Raising a lower bound one operator at a time: 7 electrons in 7 orbitals of BeO⁺ at 2.70 Å

BeO⁺, with its nuclei 2.70 Å apart along z. We keep 7 electrons in 7 atom-centred combinations of ROHF/cc-pVDZ orbitals of the doublet, and freeze the other 4. They are 1 = s(Be), 2 = p(O→Be), 3 = s(O), 4 = px(O), 5 = py(O), 6 = sp(Be), 7 = py(Be).

Let a_p and b_p remove an up and a down electron from orbital p, and E_pq = a_p†a_q + b_p†b_q. Then H = Σ h_pq E_pq + ½ Σ (pq|rs) (E_pq E_rs − δ_qr E_ps) is defined by these rounded integrals, with h_pq = h_qp and (pq|rs) = (qp|rs) = (rs|pq). Any others are set to zero. That can drop small repulsion integrals, apart from their mean field, which we add to h. With that and the rounding, this H is only a model of the active space. Energies are in millihartree.
h11 = −2002, h22 = −4562, h33 = −5215, h44 = −4566, h55 = −4629, h66 = −1594, h77 = −1606, h12 = 46, h13 = −75, h16 = 242, h23 = −119, h26 = 41, h36 = 109, h57 = 17
(11|11) = 392, (11|22) = 239, (11|33) = 223, (11|44) = 224, (11|55) = 224, (11|66) = 333, (11|77) = 351, (22|22) = 802, (22|33) = 768, (22|44) = 723, (22|55) = 736, (22|66) = 187, (22|77) = 189, (33|33) = 811, (33|44) = 778, (33|55) = 792, (33|66) = 176, (33|77) = 180, (44|44) = 808, (44|55) = 740, (44|66) = 177, (44|77) = 181, (55|55) = 838, (55|66) = 177, (55|77) = 181, (66|66) = 391, (66|77) = 331, (77|77) = 366
(12|12) = 4, (16|16) = 55, (17|17) = 70, (23|23) = 152, (24|24) = 41, (25|25) = 42, (26|26) = 3, (34|34) = 158, (35|35) = 161, (45|45) = 41, (67|67) = 24
(11|12) = 6, (11|13) = −9, (11|16) = −36, (11|23) = 30, (11|26) = −5, (11|36) = 6, (22|12) = −21, (22|13) = 5, (22|16) = −52, (22|23) = 30, (22|36) = −10, (22|57) = −6, (33|12) = −24, (33|13) = 7, (33|16) = −46, (33|23) = −17, (33|26) = 4, (33|36) = −11, (33|57) = −7, (44|12) = −20, (44|13) = 5, (44|16) = −47, (44|23) = 10, (44|26) = 2, (44|36) = −10, (44|57) = −6, (55|12) = −21, (55|13) = 5, (55|16) = −47, (55|23) = 10, (55|26) = 3, (55|36) = −10, (55|57) = −8, (66|12) = 5, (66|13) = −5, (66|16) = 31, (66|23) = 21, (66|26) = 3, (66|36) = 9, (77|12) = 3, (77|13) = −7, (77|16) = 4, (77|23) = 20, (77|36) = 7
(12|16) = −3, (12|23) = 7, (12|26) = −3, (13|16) = 2, (13|23) = −9, (14|34) = 3, (15|25) = −2, (15|35) = 2, (16|23) = −10, (16|26) = 7, (16|36) = 2, (17|25) = 3, (17|35) = 7, (17|37) = −3, (17|56) = −2, (17|67) = 15, (23|26) = −7, (23|36) = 4, (24|34) = 11, (25|35) = 11, (34|46) = −4, (35|37) = −3, (35|56) = −3, (35|67) = −2

E₀ is the lowest energy of this finite-basis H for 7 electrons with total spin 1/2. ⟨H⟩ is linear in the moments γ_pq = ⟨E_pq⟩ and Γ(pq|rs) = ⟨E_pq E_rs⟩ − δ_qr γ_ps, the spin-free one- and two-electron reduced density matrices (RDMs). As H is real, we can take the state to be real, with γ_pq = γ_qp and Γ(pq|rs) = Γ(rs|pq) = Γ(qp|sr). Minimizing ⟨H⟩ over all values of the moments that meet a chosen set of necessary conditions is a semidefinite program, and gives a lower bound (the variational 2-RDM method, or bootstrap).

Our operators are the excitations E_pq, the triplet excitations M_pq = √6 b_p†a_q, the singlet pairs S_pq = b_q a_p + b_p a_q, the triplet pairs T_pq = √6 a_q a_p, the hole pairs S† and T†, and c_p = √2 a_p and c†. The square roots only clear fractions. Averaging a state over all directions of its spin leaves γ and Γ unchanged, so we always do so, for trial states too. Then γ and Γ determine the averages of our operators' products. Normal ordering gives
⟨E_pq†E_rs⟩ = δ_pr γ_qs + Γ(qp|rs)
⟨M_pq†M_rs⟩ = 3δ_pr γ_qs − Γ(qp|rs) − 2Γ(qs|rp)
⟨S_pq†S_rs⟩ = Γ(pr|qs) + Γ(ps|qr)
⟨T_pq†T_rs⟩ = Γ(pr|qs) − Γ(ps|qr)
For holes, add 2δ_pq w_rs + 2δ_rs w_pq − δ_ps w_rq − δ_rq w_ps to each Γ(pq|rs), where w = δ − γ.

The N-representability conditions that we impose are:
- Sum rules, two for the number of electrons and one for the total spin: Σ γ_pp = 7, Σ_r Γ(pq|rr) = 6γ_pq and Σ Γ(pq|qp) = −12.
- Box bounds: 0 ≤ γ_pp ≤ 2, 0 ≤ Γ(pp|qq) ≤ 4, and any other γ is within ±1 and Γ within ±2.
- ⟨A†A⟩ ≥ 0 for each single operator A above.
- The square O†O has ⟨O†O⟩ ≥ 0 for every real combination O of the operators in a chosen basis, so that their moment matrix ⟨A†B⟩ is positive semidefinite. It has a block for each type of operator, and the constant 1 counts as type E. Complete blocks give the P (S, T), Q (S†, T†) and G (E, M) conditions.

This H is small enough to diagonalize, so we do that first. To make a trial state, we take the main kets of the exact lowest state, and optimize and round their amplitudes. This trial state, which we don't normalize, gives an upper bound. In its kets, pq creates the singlet pair a_p†b_q† + a_q†b_p†, pp creates a_p†b_p†, and a lone p creates a_p†.
ψ = 100|14 22 33 5⟩ + 49|22 33 45 1⟩ + 43|22 33 46 5⟩ + 21|22 33 45 6⟩ + 11|15 26 33 4⟩ + 10|12 33 46 5⟩ − 10|14 22 36 5⟩ − 7|11 24 33 5⟩ − 6|22 36 45 1⟩ + 5|11 25 33 4⟩ − 5|16 33 45 2⟩ − 3|11 22 34 5⟩ + 2|11 22 35 4⟩ + 2|16 22 35 4⟩ + 2|22 34 66 5⟩ − 2|24 33 56 1⟩ + 2|24 33 66 5⟩ − 2|25 33 66 4⟩ − |11 23 46 5⟩ + |15 22 34 6⟩ + |15 23 66 4⟩
Its energy is U ≈ −18703.025. The orbitals hold 0.87, 1.94, 1.99, 1.00, 1.00, 0.21 and 0.00 electrons, each rounded separately. By the gap we mean U minus the lower bound, and by a gain or loss a rise or fall of the lower bound. We also solve with complete blocks beforehand, and use that bound and E₀ to judge our progress and decide when to stop.

We start from 157 operators, and add 4 by a quick search that, after each solve, takes the candidate with the highest estimated gain per operator. That gives this basis:
Block E: all but E27, E37, E47, E71, E72, E73, E74, E75, E76 and E77
Block M: all but M17, M27, M37, M47, M57, M67, M71, M72, M73, M74, M75, M76 and M77
Block S: all but S17, S27, S37, S47, S57 and S67
Block S†: all but S17†, S27†, S37†, S47†, S57†, S67† and S77†
Block T: all but T17, T27, T37, T47, T57 and T67
Block T†: all but T17†, T27†, T37†, T47†, T57† and T67†
Block c: all but c7
Block c†: all but c7†
The bound is then −18761.9.

At each step we look for single operators or small groups that would rule out the current minimizer, and shortlist them, mainly by cheap estimates that use ψ. We try each candidate by solving again, and keep the one that raises the bound most per operator. Those that we show or work through are picked afterwards: the winner, and a sample that favours large gains and violations. Choices are made before rounding, and ties or very near ties are broken arbitrarily. Gains, losses and computed bounds follow from the rounded gaps, so a very small gain or loss shows as zero. Moments, matrix entries, weights and other diagnostics are each rounded from unrounded values, so they can disagree in the last digits, or show as zero when small. Numbers are computed in floating point unless they are called proved. Proved bounds are rounded outwards, and the windows between them come from the printed numbers. By the minimizer we mean the optimal moments, taken near their analytic centre if they aren't unique.

The dual solution is a certificate: it writes ⟨H⟩ as the bound plus nonnegative terms, such as weighted squares. A term's slack is its value in ψ, so the slacks add up to the gap and show where the bound, or ψ, falls short. In a tight certificate, an operator's square can therefore have a large weight only if the operator nearly annihilates ψ. A certificate's split into squares isn't unique, so squares that we quote in different places can come from different splits.

Step 1. The gap is 58.9. We try 25 candidates, and show 12.
Slack in each block or other part of the certificate, leaving out any that rounds to zero: box bounds 36, E 18, M 2, S 1, S† 2.
(a) The minimizer has Γ(35|73) = 2 (0.00 in ψ; coefficient −6 in ⟨H⟩, counting every term with this moment), γ33 = 1.98, γ77 = 0.13, Γ(33|33) = 1.96, Γ(33|57) = 0.99, Γ(55|77) = 0.13 and Γ(57|75) = 0.13. For O = M33 + M57,
⟨O†O⟩ = [3γ33 − 3Γ(33|33)] + [3γ77 − 2Γ(55|77) − Γ(57|75)] − 2[Γ(33|57) + 2Γ(35|73)] = 0.06 + 0.00 − 9.98 = −9.92, against less than 0.1 in ψ.
Adding M57 would constrain Γ(35|73), whose box-bound term has slack 12. It gains 19.5.
(b) The minimizer has γ55 = 1.06, γ57 = 0.50, Γ(35|53) = −1.05 and Γ(37|73) = −0.12. For O = E35 − E37,
⟨O†O⟩ = [γ55 + Γ(35|53)] + [γ77 + Γ(37|73)] − 2[γ57 + Γ(35|73)] = 0.01 + 0.01 − 5.00 = −4.98, against less than 0.01 in ψ.
Adding E37 would constrain Γ(17|73), Γ(35|37) and Γ(35|73), whose box-bound terms have slack 12 + 12 + 12 = 36. It gains 38.6.
Gains from other candidates: E71 → 4.8; E76 → 3.9; M37 → 26.6; M67 → 4.0; M73 → 11.9; M75 → 15.9; M76 → 1.6; S37 → 15.8; S37† → 14.9; T37† → 14.8.
We keep E37, which moves an electron from py(Be) to s(O). Since E37 takes an electron from the nearly empty py(Be), it nearly annihilates ψ, and its square averages to about 0 there. The new certificate has E37 in the square of E37 − 0.11 E17 − 0.11 E35 − 0.11 E53, with weight 28, and its cross terms with E37 supply all of the coefficient −6 of Γ(35|73) in ⟨H⟩.

If a square averages to −v at the minimizer, forcing it up to zero should raise the bound by about kv²/2, where k is its stiffness. A new operator often gains more than that, since it allows other squares too. One extra solve gives the stiffness of every square: 1/k = gᵀ(∇²Φ)⁻¹g, where g is the gradient of that average with respect to the independent moments, and Φ = −μ Σ log det is the interior-point solver's barrier, summed over the blocks and scalar inequalities, at the central path's point with μ = gap/200. These estimates can be a poor guide, so we leave them out at steps where box bounds account for much of the gap, and out of a step's table, or its set of worked examples, if that has an estimate far above the gap.

Step 2. The gap is 20.27. We try 25 candidates, and show 11.
Terms with most slack, taking at most one from each block: the square of E55 + 0.99 E22 + 0.97 E44 − 4.92 + … with weight 126 has 10.
(a) The minimizer has γ57 = 0.45 (0.00 in ψ; coefficient 34 in ⟨H⟩), γ55 = 1.06, γ77 = 0.10, Γ(55|55) = 0.12, Γ(55|57) = 0.03, Γ(55|77) = 0.10 and Γ(57|75) = 0.10. For O = S55† + 0.6 S57†,
⟨O†O⟩ = [4 − 4γ55 + 2Γ(55|55)] + 0.36[2 − γ55 − γ77 + Γ(55|77) + Γ(57|75)] + 1.2[2Γ(55|57) − 2γ57] = 0.00 + 0.37 − 1.01 = −0.64, against 0.36 in ψ.
Adding S57† would give the enlarged matrix the lowest eigenvalue −0.57, whose eigenvector's square has stiffness 11, which suggests a gain of 1.8. It gains 5.70.
(b) The minimizer has Γ(56|67) = −0.49 (0.00 in ψ; coefficient 0 in ⟨H⟩), γ66 = 0.11, Γ(56|65) = −0.03 and Γ(67|76) = 0. For O = E56 + E76,
⟨O†O⟩ = [γ66 + Γ(56|65)] + [γ66 + Γ(67|76)] + 2Γ(56|67) = 0.08 + 0.11 − 0.98 = −0.79, against 0.49 in ψ.
Adding E76 would give eigenvalue −0.50 and stiffness 25, so we expect 3.1. It gains 3.29.
Gains from other candidates: E71 → 4.11; E75 → 4.65; M37 → 3.88; M57 → 4.77; M75 → 1.15; S27 → 0.04; T17 → 5.10; T47 → 0.00; c7 → 1.65.
We keep S57†, which puts a singlet pair into py(O) and py(Be).

Step 3. The gap is 14.57. We try 25 candidates, and show 11.
Terms with most slack: the square of E55 + 0.97 E22 + 0.94 E44 − 4.92 + … with weight 220 has 5.1; the square of M33 + 0.85 M16 + 0.58 M26 + 0.55 M36 + … with weight 6.5 has 1.6.
(a) The minimizer has Γ(11|57) = 0.33 (0.00 in ψ; coefficient 0 in ⟨H⟩), Γ(15|71) = −0.25 (0.00 in ψ; coefficient 0 in ⟨H⟩), Γ(11|55) = 1.59, Γ(11|77) = 0, Γ(15|51) = −0.55 and Γ(17|71) = 0. For O = T17 − 0.3 T15,
⟨O†O⟩ = [Γ(11|77) − Γ(17|71)] + 0.09[Γ(11|55) − Γ(15|51)] − 0.6[Γ(11|57) − Γ(15|71)] = 0.000 + 0.193 − 0.348 = −0.155, against 0.044 in ψ.
Adding T17 would give eigenvalue −0.16 and stiffness 7.1, so we expect 0.09. It gains 2.09.
(b) The minimizer has Γ(56|67) = −0.49 (0.00 in ψ; coefficient 0 in ⟨H⟩), Γ(55|66) = 0.14, Γ(56|65) = −0.03, Γ(57|66) = 0.01, Γ(66|77) = 0 and Γ(67|76) = 0. For O = S67 + 0.9 S56,
⟨O†O⟩ = [Γ(66|77) + Γ(67|76)] + 0.81[Γ(55|66) + Γ(56|65)] + 1.8[Γ(56|67) + Γ(57|66)] = 0.00 + 0.09 − 0.86 = −0.77, against 0.23 in ψ.
Adding S67 would give eigenvalue −0.51 and stiffness 2.2, so we expect 0.29. It gains 0.88.
(c) The minimizer has γ66 = 0.11, γ77 = 0.07, Γ(55|77) = 0.07, Γ(57|75) = 0.07 and Γ(66|66) = 0.01. For O = M57 − 0.9 M66,
⟨O†O⟩ = [3γ77 − 2Γ(55|77) − Γ(57|75)] + 0.81[3γ66 − 3Γ(66|66)] + 1.8[2Γ(56|67) + Γ(57|66)] = 0.00 + 0.24 − 1.75 = −1.51, against 0.50 in ψ.
Adding M57 would give eigenvalue −1.1 and stiffness 0.18, so we expect 0.11. It gains 1.21.
Gains from other candidates: E76 → 0.80; M27 → 0.11; M76 → 0.55; T27 → 0.06; T57 → 0.33; T67 → 1.04; T27† → 0.01; T57† → 0.32.
We keep T17, which takes a triplet pair from s(Be) and py(Be). Since T17 takes an electron from the nearly empty py(Be), it nearly annihilates ψ, and its square averages to about 0 there. The new certificate has T17 in the square of T17 − 0.04 T15 + …, with weight 62.

Step 4. The gap is 12.48. We try 25 candidates, and show 7.
Slack by part: E 6.8, M 2.8, S 0.5, S† 1.7, T 0.5, T† 0.2.
The minimizer has Γ(33|77) = 0.09 (0.00 in ψ) and Γ(17|35) = −0.11 (0.00 in ψ; coefficient 14 in ⟨H⟩). For A = M37, B = M56 and C = M51,
⟨A†A⟩ = 3γ77 − 2Γ(33|77) − Γ(37|73) = 0
⟨A†B⟩ = −2Γ(35|67) − Γ(37|65) = −0.09, ⟨B†B⟩ = 3γ66 − 2Γ(55|66) − Γ(56|65) = 0.12
⟨A†C⟩ = −Γ(15|37) − 2Γ(17|35) = 0.15, ⟨B†C⟩ = 3γ16 − Γ(15|56) − 2Γ(16|55) = 0.21, ⟨C†C⟩ = 3γ11 − 2Γ(11|55) − Γ(15|51) = 0.76
So O = A + 0.7B − 0.3C has ⟨O†O⟩ = −0.18, against 0.051 in ψ.
Adding M37 would give eigenvalue −0.14 and stiffness 61, so we expect 0.60. It gains 0.76.
Other candidates:
add | lowest eigenvector of the enlarged matrix | eigenvalue −v | eigenvector's square in ψ | k | kv²/2 | gain
E71 | 0.6 E35 − 0.5 E56 + 0.4 E17 + 0.2 E71 + … | −0.026 | 0.036 | 580 | 0.20 | 0.72
E76 | 0.7 E56 + 0.6 E76 − 0.1 E51 − 0.1 E35 + … | −0.20 | 0.12 | 11 | 0.22 | 0.37
M17 | 0.8 M17 + 0.3 M56 + 0.3 M52 − 0.3 M51 + … | −0.29 | 0.25 | 0.93 | 0.04 | 0.04
S57 | 0.7 S57 + 0.6 S26 − 0.3 S12 + 0.2 S22 + … | −0.51 | 0.024 | 2.9 | 0.38 | 0.30
S17† | 0.9 S25† + 0.3 S17† + 0.08 S15† − 0.07 S56† + … | −0.12 | 0.12 | 10 | 0.07 | 0.20
T57 | 0.7 T57 − 0.6 T26 − 0.3 T12 − 0.06 T36 + … | −0.66 | 0.021 | 1.8 | 0.39 | 0.47
We keep M37, which moves an electron from py(Be) to s(O) and flips its spin.

Step 5. The gap is 11.72. We try 24 candidates, and show 10.
(a) The minimizer has Γ(56|67) = −0.26 (0.00 in ψ; coefficient 0 in ⟨H⟩), Γ(55|66) = 0.17, Γ(56|65) = −0.03, Γ(57|66) = 0.04, Γ(66|77) = 0 and Γ(67|76) = 0. For O = T67 + 0.7 T56,
⟨O†O⟩ = [Γ(66|77) − Γ(67|76)] + 0.49[Γ(55|66) − Γ(56|65)] + 1.4[Γ(56|67) − Γ(57|66)] = 0.00 + 0.10 − 0.42 = −0.32, against 0.068 in ψ.
Adding T67 would give eigenvalue −0.27 and stiffness 1.6, so we expect 0.06. It gains 0.55.
(b) The minimizer has Γ(56|67) = −0.26 (0.00 in ψ; coefficient 0 in ⟨H⟩). For A = M57, B = M66 and C = M61,
⟨A†A⟩ = 3γ77 − 2Γ(55|77) − Γ(57|75) = 0
⟨A†B⟩ = −2Γ(56|67) − Γ(57|66) = 0.47, ⟨B†B⟩ = 3γ66 − 3Γ(66|66) = 0.40
⟨A†C⟩ = −Γ(16|57) − 2Γ(17|56) = −0.34, ⟨B†C⟩ = 3γ16 − 3Γ(16|66) = 0.77, ⟨C†C⟩ = 3γ11 − 2Γ(11|66) − Γ(16|61) = 2.93
So O = A − 0.8B + 0.3C has ⟨O†O⟩ = −0.81, against 0.15 in ψ.
Adding M57 would give eigenvalue −0.62 and stiffness 0.15, so we expect 0.03. It gains 0.60.
(c) The minimizer has Γ(12|21) = 0.16 (−0.79 in ψ; coefficient 4 in ⟨H⟩) and Γ(15|27) = 0.17 (0.00 in ψ; coefficient 0 in ⟨H⟩). For A = T57, B = T26 and C = T12,
⟨A†A⟩ = Γ(55|77) − Γ(57|75) = 0
⟨A†B⟩ = Γ(25|67) − Γ(27|65) = 0.07, ⟨B†B⟩ = Γ(22|66) − Γ(26|62) = 0.27
⟨A†C⟩ = Γ(15|27) − Γ(17|25) = 0.23, ⟨B†C⟩ = Γ(12|26) − Γ(16|22) = −0.50, ⟨C†C⟩ = Γ(11|22) − Γ(12|21) = 1.07
So O = A − 0.7B − 0.5C has ⟨O†O⟩ = −0.28, against 0.13 in ψ.
Adding T57 would give eigenvalue −0.19 and stiffness 1.3, so we expect 0.02. It gains 0.05.
Gains from other candidates: E76 → 0.24; M27 → 0.15; M47 → 0.00; M71 → 0.08; M77 → 0.43; S17 → 0.23; S17† → 0.18.
We keep M57, which moves an electron from py(Be) to py(O) and flips its spin.

Step 6. The gap is 11.12. We try 25 candidates, and show 10.
add | eigenvector | −v | in ψ | k | kv²/2 | gain
E75 | 0.5 E16 + 0.5 E26 − 0.4 E11 − 0.1 E75 + … | −0.011 | 0.020 | 510 | 0.03 | 0.54
M17 | 0.7 M17 + 0.6 M56 − 0.3 M51 + 0.2 M52 + … | −0.18 | 0.041 | 1.1 | 0.02 | 0.09
M27 | 0.7 M27 + 0.6 M56 − 0.2 M51 − 0.07 M25 + … | −0.14 | 0.012 | 1.0 | 0.01 | 0.05
M47 | M47 − 0.2 M45 + … | −0.043 | 0.053 | 110 | 0.10 | 0.09
M67 | 0.7 M56 − 0.5 M67 − 0.3 M51 + 0.2 M37 + … | −0.067 | 0.0079 | 10 | 0.02 | 0.21
M71 | 0.9 M56 − 0.3 M51 + 0.2 M35 + 0.07 M71 + … | −0.014 | 0.019 | 240 | 0.02 | 0.04
S67 | 0.9 S67 − 0.3 S56 − 0.1 S25 − 0.04 S35 + … | −0.018 | 0.022 | 230 | 0.04 | 0.20
S47† | S45† + 0.1 S47† | −0.016 | 0.023 | 350 | 0.04 | 0.15
T57 | 0.7 T57 − 0.6 T26 − 0.4 T12 − 0.2 T16 + … | −0.22 | 0.032 | 1.2 | 0.03 | 0.06
T67 | 0.9 T67 − 0.3 T17 + 0.3 T56 − 0.03 T25 + … | −0.034 | 0.0067 | 280 | 0.16 | 0.42
We keep E75, which moves an electron from py(O) to py(Be).

Step 7. The gap is 10.58. We try 24 candidates, and show 9.
Terms with most slack: the square of E55 + 0.97 E22 + 0.97 E44 − 4.55 + … with weight 205 has 3.3; the square of M33 + 0.48 M21 + 0.34 M31 + 0.24 M11 + … with weight 30 has 1.8.
(a) The minimizer has Γ(12|21) = 0.06 (−0.79 in ψ; coefficient 4 in ⟨H⟩) and Γ(15|27) = 0.21 (0.00 in ψ; coefficient 0 in ⟨H⟩). For A = T57, B = T26 and C = T12,
⟨A†A⟩ = Γ(55|77) − Γ(57|75) = 0
⟨A†B⟩ = Γ(25|67) − Γ(27|65) = 0.14, ⟨B†B⟩ = Γ(22|66) − Γ(26|62) = 0.30
⟨A†C⟩ = Γ(15|27) − Γ(17|25) = 0.29, ⟨B†C⟩ = Γ(12|26) − Γ(16|22) = −0.57, ⟨C†C⟩ = Γ(11|22) − Γ(12|21) = 1.20
So O = A − 0.8B − 0.5C has ⟨O†O⟩ = −0.48, against 0.10 in ψ.
Adding T57 would give eigenvalue −0.27 and stiffness 1.1, so we expect 0.04. It gains 0.07.
(b) The minimizer has Γ(22|55) = 1.51 (1.94 in ψ). For A = S25†, B = S15† and C = S17†,
⟨A†A⟩ = 2 − γ22 − γ55 + Γ(22|55) + Γ(25|52) = 0.008
⟨A†B⟩ = −γ12 + Γ(12|55) + Γ(15|52) = −0.066, ⟨B†B⟩ = 2 − γ11 − γ55 + Γ(11|55) + Γ(15|51) = 1.02
⟨A†C⟩ = Γ(12|75) + Γ(15|72) = −0.120, ⟨B†C⟩ = −γ57 + Γ(11|57) + Γ(15|71) = −0.07, ⟨C†C⟩ = 2 − γ11 − γ77 + Γ(11|77) + Γ(17|71) = 0.97
So O = A + 0.1B + 0.1C has ⟨O†O⟩ = −0.011, against 0.020 in ψ.
Adding S17† would give eigenvalue −0.016 and stiffness 490, so we expect 0.06. It gains 0.14.
(c) The minimizer has Γ(17|76) = −0.027 (0.000 in ψ; coefficient 30 in ⟨H⟩), Γ(11|77) = 0.001, Γ(16|77) = −0.005, Γ(17|71) = −0.001, Γ(66|77) = 0 and Γ(67|76) = 0. For O = T67 − 0.9 T17,
⟨O†O⟩ = [Γ(66|77) − Γ(67|76)] + 0.81[Γ(11|77) − Γ(17|71)] − 1.8[Γ(16|77) − Γ(17|76)] = 0.000 + 0.002 − 0.040 = −0.038, against 0 in ψ.
Adding T67 would give eigenvalue −0.038 and stiffness 190, so we expect 0.14. It gains 0.37.
Gains from other candidates: E71 → 0.28; M17 → 0.07; M27 → 0.14; S17 → 0.22; S57 → 0.29; S67 → 0.04.
We keep T67, which takes a triplet pair from sp(Be) and py(Be). The new certificate has T67 in the square of T67 − 0.11 T17 + …, with weight 113, and its cross terms with T67 supply 25 of the coefficient 30 of Γ(17|76) in ⟨H⟩.

Step 8. The gap is 10.21. We try 24 candidates.
As a check, we then solve for each operator not yet in block E, with these gains: E27 → 0.01; E47 → 0.00; E71 → 0.19; E72 → 0.04; E73 → 0.00; E74 → 0.00; E76 → 0.01; E77 → 0.00.
And for each not yet in block M: M17 → 0.07; M27 → 0.09; M47 → 0.09; M67 → 0.07; M71 → 0.00; M72 → 0.00; M73 → 0.00; M74 → 0.00; M75 → 0.01; M76 → 0.01; M77 → 0.07.
And for each not yet in block S: S17 → 0.21; S27 → 0.00; S37 → 0.00; S47 → 0.00; S57 → 0.13; S67 → 0.02.
And for each not yet in block S†: S17† → 0.11; S27† → 0.00; S37† → 0.02; S47† → 0.18; S67† → 0.00; S77† → 0.04.
And for each not yet in block T: T27 → 0.00; T37 → 0.06; T47 → 0.01; T57 → 0.03.
And for each not yet in block T†: T17† → 0.01; T27† → 0.00; T37† → 0.00; T47† → 0.00; T57† → 0.04; T67† → 0.00.
The best of these is also the best of our candidates. We keep S17, which takes a singlet pair from s(Be) and py(Be).

Step 9. The gap is 10.00. We try 24 candidates, and show 10.
(a) The minimizer has Γ(15|56) = −0.04 (0.19 in ψ; coefficient 0 in ⟨H⟩) and Γ(15|67) = 0.05 (0.00 in ψ; coefficient 0 in ⟨H⟩). For A = M17, B = M56, C = M51 and D = M52,
⟨A†A⟩ = 3γ77 − 2Γ(11|77) − Γ(17|71) = 0.07
⟨A†B⟩ = −2Γ(15|67) − Γ(17|65) = −0.13, ⟨B†B⟩ = 3γ66 − 2Γ(55|66) − Γ(56|65) = 0.12
⟨A†C⟩ = −3Γ(15|17) = 0.11, ⟨B†C⟩ = 3γ16 − Γ(15|56) − 2Γ(16|55) = 0.21, ⟨C†C⟩ = 3γ11 − 2Γ(11|55) − Γ(15|51) = 0.75
⟨A†D⟩ = −2Γ(15|27) − Γ(17|25) = −0.25, ⟨B†D⟩ = 3γ26 − Γ(25|56) − 2Γ(26|55) = −0.14, ⟨C†D⟩ = 3γ12 − 2Γ(12|55) − Γ(15|52) = 0.53, ⟨D†D⟩ = 3γ22 − 2Γ(22|55) − Γ(25|52) = 2.07
So O = A + 0.9B − 0.5C + 0.3D has ⟨O†O⟩ = −0.38, against 0.087 in ψ.
Adding M17 would give eigenvalue −0.19 and stiffness 1.2, so we expect 0.02. It gains 0.07.
(b) The minimizer has Γ(17|76) = −0.012 (0.000 in ψ; coefficient 30 in ⟨H⟩), Γ(16|77) = −0.012 (0.000 in ψ; coefficient 8 in ⟨H⟩), Γ(11|77) = 0.001, Γ(17|71) = −0.001, Γ(66|77) = 0.000 and Γ(67|76) = 0.000. For O = S17 + S67,
⟨O†O⟩ = [Γ(11|77) + Γ(17|71)] + [Γ(66|77) + Γ(67|76)] + 2[Γ(16|77) + Γ(17|76)] = 0.000 + 0.000 − 0.048 = −0.048, against 0 in ψ.
Adding S67 would give eigenvalue −0.026 and stiffness 580, so we expect 0.20. It gains 0.39.
(c) The minimizer has Γ(25|67) = 0.061 (0.00 in ψ; coefficient 0 in ⟨H⟩), Γ(22|77) = 0.035 (0.00 in ψ), γ66 = 0.160 (0.21 in ψ), γ77 = 0.022, Γ(27|65) = −0.016, Γ(27|72) = −0.004, Γ(55|66) = 0.19 and Γ(56|65) = −0.02. For O = M27 + 0.6 M56,
⟨O†O⟩ = [3γ77 − 2Γ(22|77) − Γ(27|72)] + 0.36[3γ66 − 2Γ(55|66) − Γ(56|65)] − 1.2[2Γ(25|67) + Γ(27|65)] = 0.000 + 0.043 − 0.127 = −0.084, against 0.050 in ψ.
Adding M27 would give eigenvalue −0.086 and stiffness 0.74, so we expect less than 0.01. It gains 0.01. The new minimizer satisfies this square mainly by moving Γ(27|65) from −0.02 to −0.12.
Gains from other candidates: E71 → 0.20; E72 → 0.05; M67 → 0.07; M77 → 0.11; S57 → 0.17; T47 → 0.01; T57 → 0.04.
We keep S67, which takes a singlet pair from sp(Be) and py(Be). The new certificate has S67 in the square of S67 + 0.1 S17 + …, with weight 130, and its cross terms with S67 supply 26 of the coefficient 30 of Γ(17|76) in ⟨H⟩.

Step 10. The gap is 9.61. We try 24 candidates, and show 9.
add | eigenvector | −v | in ψ | k | kv²/2 | gain
E71 | 0.7 E17 + 0.6 E35 + 0.3 E25 + 0.07 E71 + … | −0.0047 | 0.033 | 13000 | 0.14 | 0.20
M17 | 0.7 M17 + 0.7 M56 − 0.2 M51 + 0.06 M53 + … | −0.19 | 0.018 | 1.8 | 0.03 | 0.14
M47 | M47 − 0.07 M45 + … | −0.0076 | 0.010 | 280 | 0.01 | 0.01
M77 | 0.6 M26 − 0.6 M77 − 0.5 M57 + 0.2 M16 + … | −0.018 | 0.018 | 0.015 | <0.01 | 0.00
S57 | 0.7 S57 − 0.6 S16 + 0.3 S26 − 0.3 S66 + … | −0.14 | 0.015 | 2.5 | 0.02 | 0.04
S47† | S45† + 0.07 S47† | −0.0036 | 0.0062 | 1700 | 0.01 | 0.04
T37 | 0.7 T17 − 0.7 T67 − 0.2 T37 + 0.03 T56 + … | −0.0030 | 0.00095 | 3500 | 0.02 | 0.09
T47 | T47 − 0.04 T45 | −0.0041 | 0.0035 | 120 | <0.01 | 0.01
T57 | 0.7 T57 − 0.6 T26 − 0.3 T12 − 0.3 T16 + … | −0.15 | 0.003 | 1.0 | 0.01 | 0.02
We keep E71, which moves an electron from s(Be) to py(Be). The new certificate has E71 in the square of E35 + 0.46 E17 + 0.2 E25 + 0.05 E71 + …, with weight 69, and its cross terms with E71 supply 7.0 of the coefficient 14 of Γ(17|35) in ⟨H⟩.

With 10 operators added, the bound is −18712.44 and the gap is 9.41. We stop here, because little is left to gain in this way.

To judge what completing one block would gain, we can add up kv²/2 over the negative eigenvectors that it would have at the last minimizer:
block | lowest eigenvalue | Σ kv²/2 | gain
E | −0.13 | 0.01 | 0.04
M | −0.20 | 0.01 | 0.46
S | −0.15 | 0.01 | 0.11
S† | −0.0053 | 0.02 | 0.09
T | −0.17 | 0.01 | 0.09
T† | −0.00081 | <0.01 | 0.01
Completing every block, which gives all of P, Q and G, would leave a gap of 8.21. Adding the T1 and T2 conditions as well, ⟨O†O + OO†⟩ ≥ 0 for every cubic O, would leave 2.163.

To see which of the first 9 choices still matter, we take each out of the final basis in turn:
operators | gain when added | loss if removed now
E37 | 38.6 | 12.26
S57† | 5.70 | 0.10
T17 | 2.09 | 0.89
M37 | 0.76 | 0.35
M57 | 0.60 | 0.29
E75 | 0.54 | 0.18
T67 | 0.37 | 0.08
S17 | 0.21 | 0.58
S67 | 0.39 | 0.39

A cheaper search takes the candidate with the highest score per operator at each step, without trying the others. Let −v be the lowest eigenvalue that the candidate's block would have at the minimizer, and s the average in ψ of that eigenvector's square. To offset the factors √6, we divide the violations in blocks M, T and T† by 3 before comparing them. From the same start, each score picks up to 10 operators, and stops sooner if it finds no candidate that fits. These are its picks, and the gap after each:
By the violation v: E37 → 20.27; S57† → 14.57; S67 → 13.69; E27 → 13.46; M57 → 12.99; S57 → 12.73; S17 → 11.73; T57 → 11.25; S27 → 11.10; T17 → 10.23.
By the relative violation v/(v + s): S47 → 58.9; S37† → 44.0; E47 → 44.0; T57 → 44.0; S67 → 41.1; M27 → 41.0; S17 → 39.4; S37 → 27.00; S57† → 12.59; S57 → 12.42.
By their product v²/(v + s): E37 → 20.27; S67 → 17.31; E27 → 17.31; S57† → 13.46; S17 → 12.60; M57 → 11.80; S57 → 11.73; T57 → 11.25; S27 → 11.10; T17 → 10.23.
The search above left 9.41 after 10 operators.

The sum-of-squares certificate for the conditions that we chose, rounded to rational numbers and verified in exact arithmetic, proves E₀ ≥ −18712.44. These are some of its main squares:
weight | operator | slack
214 | E55 + 0.98 E44 + 0.93 E22 − 4.66 + … | 2.4
178 | E32 − 0.31 E16 + 0.2 E22 − 0.63 + … | 0.4
46 | T16 + 0.2 T12 − 0.08 T36 + 0.06 T13 + … | 0.3
38 | M33 + 0.4 M21 + 0.19 M66 + 0.19 M11 + … | 1.7
13 | T26 + 0.5 T12 + 0.09 T23 + 0.04 T36 + … | 0.2
12 | S11† + 0.59 S16† − 0.32 S13† + 0.29 S12† + … | 0.5
The operator T26 + 0.4 T12 takes an electron from the combination of orbitals φ6 − 0.4φ1 (where φ_p is orbital p), which holds only 0.07 electrons. So its square averages to only 0.057 in ψ, against 0.49 for T26 alone.
The operator S13† − 0.5 S12† puts an electron into the combination of orbitals φ3 − 0.5φ2, which already holds 2.00 electrons. So its square averages to only 0.00088 in ψ, against 0.012 for S13† alone.

With the trial state, we have proved −18712.44 ≤ E₀ ≤ −18703.02, a window of 9.42. Our earlier diagonalization gave E₀ ≈ −18704.39, so the lower bound is off by 8.05 and the upper by 1.37.